28 free fermions in an undecomino

· A B ·
· C D E
F G H I
J K · ·

A to K are unit squares. Spinless fermions fill the lowest 28 levels λₙ of the continuum −∇² in their union, which has hard walls. Bound each level and the total energy. Which level is sin πx sin πy?

Bounds are rounded outwards (lower ones down, upper ones up). Gaps and percentages come from the printed bounds.

With area 11, the Li–Yau bound on the sum is 2π×28²/11 ≥ 447.8. Cutting the region into rectangles, and freeing each side that isn't entirely wall, lowers every level. A rectangle's levels are π² times the sum of (half-waves/length)² along x and y:

piece | size | hard on | levels/π²
AB | 2×1 | left, right, top | (1/2)² + (1/2)² = 1/2; 1 + (1/2)² = 5/4; (1/2)² + (3/2)² = 5/2; (3/2)² + (1/2)² = 5/2; too high: 1 + (3/2)² = 13/4
C | 1×1 | left | (1/2)² + 0 = 1/4; (1/2)² + 1 = 5/4; (3/2)² + 0 = 9/4; too high: (3/2)² + 1 = 13/4
DEHI | 2×2 | right, bottom | (1/4)² + (1/4)² = 1/8; (1/4)² + (3/4)² = 5/8; (3/4)² + (1/4)² = 5/8; (3/4)² + (3/4)² = 9/8; (1/4)² + (5/4)² = 13/8; (5/4)² + (1/4)² = 13/8; (3/4)² + (5/4)² = 17/8; (5/4)² + (3/4)² = 17/8; (1/4)² + (7/4)² = 25/8; (5/4)² + (5/4)² = 25/8; (7/4)² + (1/4)² = 25/8; too high: (3/4)² + (7/4)² = 29/8
FGJK | 2×2 | left, bottom | (1/4)² + (1/4)² = 1/8; (1/4)² + (3/4)² = 5/8; (3/4)² + (1/4)² = 5/8; (3/4)² + (3/4)² = 9/8; (1/4)² + (5/4)² = 13/8; (5/4)² + (1/4)² = 13/8; (3/4)² + (5/4)² = 17/8; (5/4)² + (3/4)² = 17/8; (1/4)² + (7/4)² = 25/8; (5/4)² + (5/4)² = 25/8; (7/4)² + (1/4)² = 25/8; too high: (3/4)² + (7/4)² = 29/8

Hard partitions raise every level:

piece | size | levels/π²
AC | 1×2 | 1 + (1/2)² = 5/4; 1 + 1 = 2; 1 + (3/2)² = 13/4; 2² + (1/2)² = 17/4; 1 + 2² = 5; 2² + 1 = 5; too high: 2² + (3/2)² = 25/4
B | 1×1 | 1 + 1 = 2; 1 + 2² = 5; 2² + 1 = 5; too high: 2² + 2² = 8
DEHI, FGJK | 2×2 | (1/2)² + (1/2)² = 1/2; (1/2)² + 1 = 5/4; 1 + (1/2)² = 5/4; 1 + 1 = 2; (1/2)² + (3/2)² = 5/2; (3/2)² + (1/2)² = 5/2; 1 + (3/2)² = 13/4; (3/2)² + 1 = 13/4; (1/2)² + 2² = 17/4; 2² + (1/2)² = 17/4; (3/2)² + (3/2)² = 9/2; 1 + 2² = 5; 2² + 1 = 5; too high: (3/2)² + 2² = 25/4

Crouzeix–Raviart levels μₙ on triangles of diameter at most h give 1/λₙ ≤ 1/μₙ + (0.1893h)² (Liu). This proves λ₃₀ ≥ 42.7, which lets the Lehmann–Goerisch method turn 29 piecewise polynomial Ritz functions into lower bounds. Level by level, there are four lower bounds and two upper ones:

n | ≥ cut | ≥ enclosing 4×4 box | ≥ Liu | ≥ Lehmann | ≤ Ritz | ≤ partitioned
1 | 1.23 | 1.23 | 2.53 | 2.5523 | 2.5524 | 4.94
2 | 1.23 | 3.08 | 4.43 | 4.4554 | 4.4555 | 4.94
3 | 2.46 | 3.08 | 5.59 | 5.6073 | 5.6074 | 12.34
4 | 4.93 | 4.93 | 7.26 | 7.2985 | 7.2986 | 12.34
5 | 6.16 | 6.16 | 10.45 | 10.5170 | 10.5171 | 12.34
6 | 6.16 | 6.16 | 11.24 | 11.3203 | 11.3204 | 12.34
7 | 6.16 | 8.01 | 11.49 | 11.5731 | 11.5733 | 12.34
8 | 6.16 | 8.01 | 12.26 | 12.3296 | 12.3297 | 19.74
9 | 11.10 | 10.48 | 14.97 | 15.0551 | 15.0552 | 19.74
10 | 11.10 | 10.48 | 15.53 | 15.6328 | 15.6329 | 19.74
11 | 12.33 | 11.10 | 18.67 | 18.8863 | 18.8864 | 19.74
12 | 12.33 | 12.33 | 19.37 | 19.5577 | 19.5578 | 24.68
13 | 16.03 | 12.33 | 19.60 | 19.7392 | 19.7393 | 24.68
14 | 16.03 | 15.42 | 22.10 | 22.3357 | 22.3358 | 24.68
15 | 16.03 | 15.42 | 23.13 | 23.4070 | 23.4072 | 24.68
16 | 16.03 | 16.03 | 24.10 | 24.3931 | 24.3933 | 32.08
17 | 20.97 | 16.03 | 25.34 | 25.6239 | 25.6241 | 32.08
18 | 20.97 | 17.88 | 27.26 | 27.5822 | 27.5825 | 32.08
19 | 20.97 | 17.88 | 28.12 | 28.4442 | 28.4446 | 32.08
20 | 20.97 | 19.73 | 29.22 | 29.5927 | 29.5932 | 32.08
21 | 22.20 | 20.97 | 29.45 | 29.8310 | 29.8316 | 41.95
22 | 24.67 | 20.97 | 32.42 | 32.8372 | 32.8383 | 41.95
23 | 24.67 | 22.82 | 32.43 | 32.8710 | 32.8721 | 41.95
24 | 30.84 | 22.82 | 35.73 | 36.2044 | 36.2084 | 41.95
25 | 30.84 | 24.67 | 36.09 | 36.6233 | 36.6263 | 41.95
26 | 30.84 | 24.67 | 36.92 | 37.6248 | 37.6281 | 44.42
27 | 30.84 | 25.29 | 39.70 | 40.4973 | 40.5069 | 44.42
28 | 30.84 | 25.29 | 40.00 | 40.7710 | 40.7835 | 49.35

Below, bracketing sums the cut and partitioned columns, and the finer Liu row and the last row sum theirs. The other rows are separate runs. Rows with a polynomial degree use Lehmann–Goerisch and Ritz, on meshes that are plain or graded towards the re-entrant corners. Liu's totals are compared with the last upper bound.

method | size | total ≥ | total ≤ | gap/upper | time
bracketing | 4 and 4 pieces | 455 | 758 | 40% | –
Liu, h = 0.35 | 496 edges | 523.2 | – | 16% | 0.1 s
Liu, h = 0.088 | 8320 edges | 615.4 | – | 1.3% | 2.1 s
degree 2 | 145 functions | no bound, as Ritz value 29 is 46.64 | 660.5 | – | 10 ms
degree 3 | 349 functions | 589 | 627 | 6.1% | 40 ms
degree 3, graded | 655 functions | 598 | 626 | 4.5% | 70 ms
degree 5, graded | 2761 functions | 623.163 | 623.202 | 0.0063% | 0.4 s

The function sin πx sin πy vanishes on every grid line, so 2π² = 19.739… is an exact level. Only the enclosure of λ₁₃ contains it, so it is that level, and simple. It has 11 nodal domains, where Courant's theorem allows 13.